Foreseeing from small pieces where a 2-RDM bound needs help: 6 electrons in 7 orbitals of borole with its B–H6 bond stretched to 1.65 Å

Borole (C₄H₅B, SMILES B1C=CC=C1, with its heavy atoms numbered from the left), with its B–H6 bond stretched from 1.17 to 1.65 Å. Bond lengths in Å: B–C5 1.58; C5–H10 1.08. We keep 6 electrons in 7 localized RHF/6-31G* orbitals, and freeze the other 28. Filled in the mean field: 1 = σ(C5–H10), 2 = σ(B–C5), 3 = σ(B–H6). Empty: 4 = p(B), 5 = σ*(B–C5), 6 = σ*(C5–H10), 7 = σ*(B–H6).

H = Σ h_pq E_pq + ½ Σ (pq|rs)(E_pq E_rs − δ_qr E_ps), where E_pq = a_p†a_q + b_p†b_q, and a and b annihilate up and down electrons. Our bounds are for this finite model, defined by these rounded integrals, with h_pq = h_qp, (pq|rs) = (qp|rs) = (rs|pq) and all others zero. Repulsion integrals under 10 were replaced by their mean field. All energies are in millihartree.
h11 = −2534, h22 = −2693, h33 = −1931, h44 = −1756, h55 = −1744, h66 = −1628, h77 = −1579, h12 = −125, h13 = −6, h15 = 68, h16 = −216, h17 = 14, h23 = −51, h25 = 129, h26 = −34, h27 = 9, h35 = −84, h37 = −179, h56 = 82, h57 = −124, h67 = −40
(11|11) = 697, (11|22) = 400, (11|33) = 188, (11|44) = 238, (11|55) = 387, (11|66) = 651, (11|77) = 202, (22|22) = 671, (22|33) = 289, (22|44) = 407, (22|55) = 587, (22|66) = 413, (22|77) = 334, (33|33) = 527, (33|44) = 352, (33|55) = 310, (33|66) = 187, (33|77) = 516, (44|44) = 476, (44|55) = 417, (44|66) = 240, (44|77) = 392, (55|55) = 564, (55|66) = 400, (55|77) = 356, (66|66) = 661, (66|77) = 201, (77|77) = 547
(12|12) = 16, (15|15) = 18, (16|16) = 158, (24|24) = 25, (25|25) = 129, (26|26) = 20, (27|27) = 15, (34|34) = 27, (35|35) = 15, (37|37) = 145, (45|45) = 31, (47|47) = 29, (56|56) = 20, (57|57) = 21
(11|12) = 19, (11|17) = −14, (11|25) = −100, (11|26) = 27, (11|27) = −13, (11|35) = 22, (11|37) = 29, (11|57) = 18, (22|12) = 11, (22|15) = −27, (22|16) = 99, (22|25) = −47, (22|26) = −10, (22|27) = −23, (22|35) = 32, (22|37) = 79, (22|57) = 15, (33|15) = −13, (33|16) = 17, (33|25) = 53, (33|27) = 25, (33|35) = −10, (33|37) = −37, (44|15) = −18, (44|16) = 37, (44|23) = 11, (44|25) = 70, (44|26) = −10, (44|37) = 94, (55|15) = −20, (55|16) = 97, (55|25) = −31, (55|26) = −11, (55|27) = −18, (55|35) = 21, (55|37) = 86, (66|12) = 12, (66|17) = −12, (66|25) = −109, (66|26) = 20, (66|27) = −16, (66|35) = 22, (66|37) = 30, (66|57) = 17, (77|15) = −16, (77|16) = 23, (77|25) = 65, (77|27) = 21, (77|37) = −21
(12|15) = −13, (12|16) = 10, (12|25) = −12, (12|26) = 15, (12|56) = −13, (15|26) = −11, (15|56) = 15, (16|25) = −43, (23|25) = 13, (23|37) = 10, (24|34) = 14, (24|45) = 26, (24|47) = 14, (25|27) = 13, (25|37) = 24, (25|57) = −11, (26|56) = −17, (27|57) = 12, (34|45) = 13, (34|47) = 26, (35|57) = 15, (45|47) = 13

We want to raise a lower bound on the energy E of the lowest singlet. In a large molecule, trying every condition would be too slow. Can small pieces of it, as in the method of increments, tell us which to add? The variational 2-RDM (two-electron reduced density matrix) lower bound, or bootstrap, is a semidefinite program. Its unknowns are the one- and two-body moments (expectation values), and it minimizes ⟨H⟩ under conditions that the true state meets. The moments that it finds, the minimizer, need not be those of any state. They can be taken real, and averaged over spin rotations and the changes of orbitals' signs that leave H unchanged. We start with the sum rules ⟨N⟩ = 6, ⟨E_pq N⟩ = 6⟨E_pq⟩ and ⟨S²⟩ = 0, and with ⟨O†O⟩ ≥ 0 for every O that removes two electrons (the P condition), adds two (Q) or moves one (G). At each step we try several further conditions, and keep the cheapest that gains at least three quarters as much as the best.

For orbital 1, say, n1 = E11, m1 = 2 − n1, S1 is its spin, and z1, s1 and d1 project on zero, single and double occupation. A configuration lists the number of electrons in each orbital. The upper bound comes from a truncated configuration-interaction (CI) trial state, here multireference CISD (up to two electrons moved from 2220000, 2200002 or 0220020), at −8995.787. Its main configurations, with their weights rounded down, are 2220000 96.1%, 2200002 2.2%, 0220020 0.70%, 2020200 0.48%, 1120110 0.11%, 2112000 0.05%. We build several such states with the help of full CI, which is affordable here, and pick one with a small error. Full CI also guides the search, by showing how much is left to gain. Numbers are computed in floating point unless they are called proved. Proved bounds are rounded outwards. Unproved energies and gains can be off by 1 in their last digit, as we round them so that they add up. Working uses the printed numbers, an expectation value given without working uses the unrounded moments, and a 0 may be a small number rounded.

We group each empty orbital with the filled one with which it has the largest exchange integral (pq|pq), which gives {1,6}, {2,5} and {3,4,7}. A piece is a few of these groups, with the other orbitals frozen at their mean-field occupations. P, Q and G are exact for two electrons or two holes, so the error starts with pairs of groups. We compare them with the lowest singlet of each such piece that has two to four empty orbitals.
piece | filled orbitals | largest integral that excites both | gap
{1,2,5,6} | σ(C5–H10) and σ(B–C5) | (16|25) = −43 | 0.769
{1,3,4,6,7} | σ(C5–H10) and σ(B–H6) | none | 0.004
{2,3,4,5,7} | σ(B–C5) and σ(B–H6) | (25|37) = 24 | 0.861
If these errors simply added, the whole bound's would be 1.634.

Step 1. P, Q and G give −8998.140, which leaves a gap of 2.353. We show a few of the moments, rounded, in units of 10⁻⁴. We mostly pick ones that differ a lot from the trial state's, or that a test below depends on.
moment | meaning | trial state | minimizer
d6 | σ*(C5–H10) doubly occupied | 74 | 79
m1n6 | holes in σ(C5–H10) times electrons in σ*(C5–H10) | 304 | 322
m2m3 | holes in σ(B–C5) times holes in σ(B–H6) | 18 | 177
m3n6 | holes in σ(B–H6) times electrons in σ*(C5–H10) | 8 | 155
S2·S6 | spin correlation of σ(B–C5) and σ*(C5–H10) | 3 | 6
E52² | a pair from σ(B–C5) to σ*(B–C5) | −1413 | −1459
E61² | a pair from σ(C5–H10) to σ*(C5–H10) | −1700 | −1738
Against the trial state, the minimizer changes the terms of H that move no electrons by +3.19. Among the others, it saves most on moving a pair from σ(C5–H10) to σ*(C5–H10) (−0.61), then a pair from σ(B–C5) to σ*(B–C5) (−0.59), then two electrons from σ(C5–H10) and σ(B–C5) to σ*(B–C5) and σ*(C5–H10) (−0.54).
With K = n4 + n5 + n6 + n7 electrons excited, ⟨K(K − 1)⟩/⟨K⟩ would be 1 for double excitations alone. It is 1.04 in the trial state and 1.76 in the minimizer, whose excitations come in larger bunches.

To find the numbered tests, we scan thousands of simple inequalities at the minimizer, and pick a few that it breaks, favouring short ones with a large estimated gain.

(1) W = S1·S6 − S2·S6 vanishes unless σ*(C5–H10) has an unpaired electron. If only orbital 1 has one too, W ≥ −¾, and if only 2 has, W ≥ −¼. If both have, W is 0 in the quartet and ±½√3 in the doublets. So, rounding down, W ≥ −⅞ s6.
⟨⅞ s6 + S1·S6 − S2·S6⟩ = ⅞(7) + (−6) − 6 ≈ −5.9, which is impossible. The trial state gives 1.1.

(2) An odd number of electrons in σ(C5–H10), σ(B–H6) and σ*(C5–H10) leaves a net spin. With Y = m1 + m3 − n6 − 1 and T = S1 + S3 + S6, Y + 2Tz is odd, so its square is at least 1, and averaging over rotations gives 3Y² + 4T² ≥ 3.
⟨Y²⟩ = ⟨1 − m1 − m3 + 3 n6 + 2 z1 + 2 z3 + 2 d6 + 2 m1m3 − 2 m1n6 − 2 m3n6⟩ = 10000 − 173 − 502 + 3(166) + 2(78) + 2(246) + 2(79) + 2(105) − 2(322) − 2(155) = 9885
⟨T²⟩ = ⟨¾ s1 + ¾ s3 + ¾ s6 + 2 S1·S3 + 2 S1·S6 + 2 S3·S6⟩ = ¾(16) + ¾(11) + ¾(7) + 2(−3) + 2(−6) + 2(1) = 9.5
⟨3Y² + 4T² − 3⟩ = 3(9885) + 4(9.5) − 30000 = −307, which is impossible. The trial state gives 33.

Erdahl's T1 condition is ⟨O†O + OO†⟩ ≥ 0 for any sum O of products of three annihilators. The three-body terms cancel. T2 is like T1, but for products of a creator followed by two annihilators. Braces limit O to some orbitals. Doublet or quartet limits O to that spin.
A condition's cost is its number of Lagrange multipliers: one for an equation or inequality, and r(r + 1)/2 for each spin block with r rows, which makes 3724 for P, Q and G. Its gain is the rise in the bound when we add it and solve again. Its gain in its piece is defined in the same way, for the piece made of its own orbitals, with the conditions kept so far that lie there.
condition | cost | gain in its piece | gain
T1 on {1,2,5,6} | 220 | 0.739 | 0.472
quartet T2 on {1,2,5,6} | 300 | 0.739 | 0.539
T1 on {1,3,4,6,7} | 875 | 0.000 | 0.172
T1 on {2,3,4,5,7} | 875 | 0.708 | 0.734
quartet T2 on {1,3,4,6,7} | 1275 | 0.000 | 0.139
quartet T2 on {2,3,4,5,7} | 1275 | 0.798 | 0.880
We keep T1 on {2,3,4,5,7}, and the gap falls to 1.619.

Step 2. The unit is now 10⁻⁵.
moment | meaning | trial state | minimizer
m1n6 | holes in σ(C5–H10) times electrons in σ*(C5–H10) | 3036 | 3205
m3n6 | holes in σ(B–H6) times electrons in σ*(C5–H10) | 81 | 1261
n6n7 | electrons in σ*(C5–H10) times electrons in σ*(B–H6) | 77 | 1251
S2·S6 | spin correlation of σ(B–C5) and σ*(C5–H10) | 27 | 80
E52² | a pair from σ(B–C5) to σ*(B–C5) | −14130 | −14615
⟨K(K − 1)⟩/⟨K⟩ is 1.54, against 1.04 in the trial state.

The negative eigenvalues of the whole T1 matrix, over spin orbitals, add up to −4141 in those units, with most weight on products of the orbitals 126 (13%), 136 (11%), 137 (6%) and 156 (6%). Those of T2 add up to −20430, led by 2†37 (4%), 3†25 (3%), 5†16 (3%) and 6†16 (3%).

(3) An odd number of electrons in σ(C5–H10), σ*(C5–H10) and σ*(B–H6) leaves a net spin. With Y = m1 − n6 + n7 − 1 and T = S1 + S6 + S7, Y + 2Tz is odd, so 3Y² + 4T² ≥ 3.
⟨Y²⟩ = ⟨1 − m1 + 3 n6 − n7 + 2 z1 + 2 d6 + 2 d7 − 2 m1n6 + 2 m1n7 − 2 n6n7⟩ = 100000 − 1675 + 3(1674) − 4748 + 2(777) + 2(790) + 2(2323) − 2(3205) + 2(1113) − 2(1251) = 99693
⟨T²⟩ = ⟨¾ s1 + ¾ s6 + ¾ s7 + 2 S1·S6 + 2 S1·S7 + 2 S6·S7⟩ = ¾(121) + ¾(95) + ¾(103) + 2(−64) + 2(−11) + 2(−9) ≈ 71
⟨3Y² + 4T² − 3⟩ = 3(99693) + 4(71) − 300000 = −637, which is impossible. The trial state gives 327.

(4) The spin of σ(B–C5) can couple to σ*(C5–H10) only while that holds one electron, and S2·S6 is −¾ in a singlet and ¼ in a triplet. So S2·S6 ≤ ¼ s6.
⟨¼ s6 − S2·S6⟩ = ¼(95) − 80 ≈ −56, which is impossible. The trial state gives 3.1.

condition | cost | gain in its piece | gain
T1 on {1,2,5,6} | 220 | 0.739 | 0.457
quartet T2 on {1,2,5,6} | 300 | 0.739 | 0.450
T1 on {1,3,4,6,7} | 875 | 0.000 | 0.050
quartet T2 on {1,3,4,6,7} | 1275 | 0.000 | 0.076
quartet T2 on {2,3,4,5,7} | 1275 | 0.126 | 0.254
We keep T1 on {1,2,5,6}, and the gap falls to 1.162.

Step 3.
moment | meaning | trial state | minimizer
z1 | σ(C5–H10) empty | 735 | 761
m3n6 | holes in σ(B–H6) times electrons in σ*(C5–H10) | 81 | 1091
n6n7 | electrons in σ*(C5–H10) times electrons in σ*(B–H6) | 77 | 1048
S1·S5 | spin correlation of σ(C5–H10) and σ*(B–C5) | 27 | 44
E52² | a pair from σ(B–C5) to σ*(B–C5) | −14130 | −14370
⟨K(K − 1)⟩/⟨K⟩ is 1.48, against 1.04 in the trial state.

(5) The spin of σ*(B–C5) can couple to σ(C5–H10) only while that holds one electron. So S1·S5 ≤ ¼ s1.
⟨¼ s1 − S1·S5⟩ = ¼(137) − 44 = −9.75, which is impossible. The trial state gives 3.2.

T2′ extends T2 by letting each of its two squares add its own single annihilators, on any of the same orbitals, to O. We can ask that a few orbitals have a positive reduced density matrix, with only the electron numbers and spins that the other orbitals can complete. Its higher moments are new unknowns, shared with any other condition on those orbitals.
condition | cost | gain in its piece | gain
quartet T2 on {1,2,5,6} | 300 | 0.000 | 0.100
T1 on {1,3,4,6,7} | 875 | 0.000 | 0.023
density matrix of {1,2,5,6} | 902 | 0.030 | 0.305
quartet T2 on {1,3,4,6,7} | 1275 | 0.000 | 0.052
quartet T2 on {2,3,4,5,7} | 1275 | 0.126 | 0.291
T2′ on {1,2,5,6} | 2928 | 0.029 | 0.187
We keep the density matrix of {1,2,5,6}, and the gap falls to 0.857.

Step 4. The unit is now 10⁻⁴.
moment | meaning | trial state | minimizer
m1n6 | holes in σ(C5–H10) times electrons in σ*(C5–H10) | 304 | 309
m3n6 | holes in σ(B–H6) times electrons in σ*(C5–H10) | 8 | 136
n6n7 | electrons in σ*(C5–H10) times electrons in σ*(B–H6) | 8 | 130
E53² | a pair from σ(B–H6) to σ*(B–C5) | −115 | −286
E42E43 | electrons from σ(B–C5) to p(B) and from σ(B–H6) to p(B) | −315 | −399
Against the trial state, the minimizer changes the terms of H that move no electrons by +1.78. Among the others, it saves most on moving a pair from σ(B–H6) to σ*(B–C5) (−0.26), then two electrons from σ(B–C5) and σ(B–H6) to p(B) (−0.24), then a pair from σ(B–C5) to σ*(B–C5) (−0.22).
⟨K(K − 1)⟩/⟨K⟩ is 1.44, against 1.04 in the trial state.

The negative eigenvalues of T1 add up to −232, led by 136 (16%), 156 (9%), 125 (8%) and 257 (7%). Those of T2 add up to −1139, led by 7†37 (5%), 7†16 (4%), 3†25 (4%) and 3†37 (4%).

(6) An odd number of electrons in σ(C5–H10), σ(B–H6) and σ*(C5–H10) leaves a net spin. With Y = m1 + m3 − n6 − 1 and T = S1 − S3 + S6, Y + 2Tz is odd, so 3Y² + 4T² ≥ 3.
⟨Y²⟩ = ⟨1 − m1 − m3 + 3 n6 + 2 z1 + 2 z3 + 2 d6 + 2 m1m3 − 2 m1n6 − 2 m3n6⟩ = 10000 − 164 − 498 + 3(164) + 2(75) + 2(244) + 2(75) + 2(117) − 2(309) − 2(136) = 9962
⟨T²⟩ = ⟨¾ s1 + ¾ s3 + ¾ s6 − 2 S1·S3 + 2 S1·S6 − 2 S3·S6⟩ = ¾(15) + ¾(9) + ¾(14) − 2(3) + 2(−7) − 2(−2) = 12.5
⟨3Y² + 4T² − 3⟩ = 3(9962) + 4(12.5) − 30000 = −64, which is impossible. The trial state gives 33.

condition | cost | gain in its piece | gain
quartet T2 on {1,2,5,6} | 300 | 0.000 | 0.000
T1 on {1,3,4,6,7} | 875 | 0.000 | 0.033
quartet T2 on {2,3,4,5,7} | 1275 | 0.126 | 0.217
T2′ on {1,3,4,6,7} | 10455 | 0.004 | 0.065
T2′ on {2,3,4,5,7} | 10455 | 0.153 | 0.411
The last addition has cut the gain of quartet T2 on {1,2,5,6} from 0.100 to 0.000. We keep T2′ on {2,3,4,5,7}, and the gap falls to 0.446.

In one more step we solve with 4 conditions, but the one that we would keep narrows the gap by only 5%. We stop without it.

At three of the four steps, a condition with the largest gain in its piece also gained most in the whole. But at one of those steps it shared that largest gain with one that did worse in the whole. These four additions cost 12452. Leaving out each addition in turn would lose 0.001, 0.000, 0.275 and 0.411. So T1 on {1,2,5,6} could now be dropped. For comparison, P, Q and G would leave 0.542 with all of T1 at a cost of 6958, or 0.080 with all of T2′ at a cost of 74781.

For the conditions that we kept, the Lagrange multipliers write H as a constant plus terms with nonnegative expectation values (a sum-of-squares certificate, too long to print). Rounding them and the trial state, checking in exact arithmetic and rounding the result outwards proves −8996.234 ≤ E ≤ −8995.786.
Evaluating the certificate in the trial state shows where the remaining gap is, rounded so as to add up: 0.082 in P, 0.029 in Q, 0.194 in G, 0.003 in T1 on {2,3,4,5,7}, 0.051 in the density matrix of {1,2,5,6} and 0.087 in T2′ on {2,3,4,5,7}. The other condition has under 0.001. Full CI gives −8995.841, so 0.054 of the gap is the trial state's own error.